A sum of squares for an Ising–XXZ model on a star with three arms

Each site has a spin ½ with Pauli matrices X, Y, Z, and a string is a product of these. Enclose the lowest eigenvalue E₀ of
  (a) H = 3Z₁Z₂ − Z₁Z₃ + 3Z₁Z₄ + 4X₁X₂ + 4Y₁Y₂
  (b) H = −4Z₁Z₂ − 4Z₁Z₃ − 3Z₁Z₄ + 2X₁X₃ + 2Y₁Y₃
  (c) H = −Z₁Z₂ − Z₁Z₃ − Z₁Z₄ + 4X₁X₃ + 4Y₁Y₃

Bounds are rounded outwards (lower ones down, upper ones up). Percentages come from the rounded numbers as printed.

(a) Giving each term its own lowest eigenvalue, E₀ ≥ −15. The aim is to write the energy as a constant plus squares A†A, whose means cannot be negative. In A†A, two strings with real coefficients leave a cross term only if they commute, and a relative factor i reverses that. Take
  A₁ = 9Z₁ − Z₃ + 3Z₄ + 4iY₁X₂ − 4iX₁Y₂
    A₁†A₁ = 123 − 18Z₁Z₃ + 54Z₁Z₄ + 72X₁X₂ + 72Y₁Y₂ − 6Z₃Z₄ − 32Z₁Z₂
Let W = A₁†A₁, and compare it with the energy term by term:
operator | coefficient in W | in 18H
Z₁Z₂ | −32 | 54
Z₁Z₃ | −18 | −18
Z₁Z₄ | 54 | 54
X₁X₂ | 72 | 72
Y₁Y₂ | 72 | 72
Z₃Z₄ | −6 | 0
1 | 123 | 0
So 18H = W − 123 + 86Z₁Z₂ + 6Z₃Z₄. As ⟨W⟩ ≥ 0 and no string's mean exceeds 1 in size, E₀ ≥ (−123 − 86 − 6)/18 = −215/18 ≥ −11.9445.

For an upper bound, take these blocks side by side (unnormalized, with Z = 1 on ↑):
  5|↑↓↓⟩ − 3|↓↑↓⟩ on sites 1, 2 and 4, with ⟨Z₁⟩ = 8/17, ⟨X₁X₂⟩ = ⟨Y₁Y₂⟩ = −15/17, ⟨Z₁Z₂⟩ = −1, ⟨Z₁Z₄⟩ = −8/17
  |↑⟩ on site 3, with ⟨Z₃⟩ = 1
A term's mean is the product of its parts' means in the blocks. This gives ⟨H⟩ = 3·(−1) − 8/17 + 3·(−8/17) + 4·(−15/17) + 4·(−15/17) = −203/17 ≤ −11.9411.

Hence −11.9445 ≤ E₀ ≤ −11.9411, a gap of 0.028% of the trial energy's depth below the spectrum's mean (at 0). Numerically (uncertified) E₀ ≈ −11.94427, so the upper bound has 93% of the slack.

(b) Term by term, E₀ ≥ −15. Take
  A₁ = Z₁Z₂ + iY₁Z₂X₃ − iX₁Z₂Y₃ − Z₂Z₃
    A₁†A₁ = 4 + 4X₁X₃ + 4Y₁Y₃ − 4Z₁Z₃
Let W = A₁†A₁:
operator | in W | in 2H
Z₁Z₂ | 0 | −8
Z₁Z₃ | −4 | −8
Z₁Z₄ | 0 | −6
X₁X₃ | 4 | 4
Y₁Y₃ | 4 | 4
1 | 4 | 0
So 2H = W − 4 − 8Z₁Z₂ − 4Z₁Z₃ − 6Z₁Z₄. Thus E₀ ≥ (−4 − 8 − 4 − 6)/2 = −11.

For an upper bound, take the uniform mixture with Z₁Z₂ = Z₁Z₃ = Z₁Z₄ = 1. Only products of the fixed strings have nonzero means, so ⟨X₁X₃⟩ = ⟨Y₁Y₃⟩ = 0. This gives ⟨H⟩ = −4 − 4 − 3 = −11. The bounds meet, so E₀ = −11.

(c) Term by term, E₀ ≥ −11. H is unchanged by the site permutation (2 4). Average the ground state over the group that this generates, and write ≃ between operators that then have equal means. Then H ≃ −2Z₁Z₂ − Z₁Z₃ + 4X₁X₃ + 4Y₁Y₃. Take
  A₁ = 4Y₁ + 2Y₃ − 2iZ₁X₃ − iX₁Z₄
    A₁†A₁ = 25 + 16Y₁Y₃ + 16X₁X₃ − 8Z₁Z₄ − 8Z₁Z₃ ≃ 25 + 16Y₁Y₃ + 16X₁X₃ − 8Z₁Z₂ − 8Z₁Z₃
Let W = A₁†A₁:
operator | in W | in 4H
Z₁Z₂ | −8 | −8
Z₁Z₃ | −8 | −4
X₁X₃ | 16 | 16
Y₁Y₃ | 16 | 16
1 | 25 | 0
So 4H ≃ W − 25 + 4Z₁Z₃. Thus E₀ ≥ (−25 − 4)/4 = −29/4 = −7.25.

For an upper bound, take these blocks side by side:
  4|↑↑↓⟩ − 3|↓↑↑⟩ on sites 1, 2 and 3, with ⟨Z₁⟩ = ⟨Z₁Z₂⟩ = 7/25, ⟨X₁X₃⟩ = ⟨Y₁Y₃⟩ = −24/25, ⟨Z₁Z₃⟩ = −1
  |↑⟩ on site 4, with ⟨Z₄⟩ = 1
This gives ⟨H⟩ = −7/25 + 1 − 7/25 + 4·(−24/25) + 4·(−24/25) = −7.24.

Hence −7.25 ≤ E₀ ≤ −7.24, a gap of 0.14% of the trial energy's depth below the spectrum's mean (at 0). Numerically E₀ ≈ −7.2462, so the upper bound has 62% of the slack.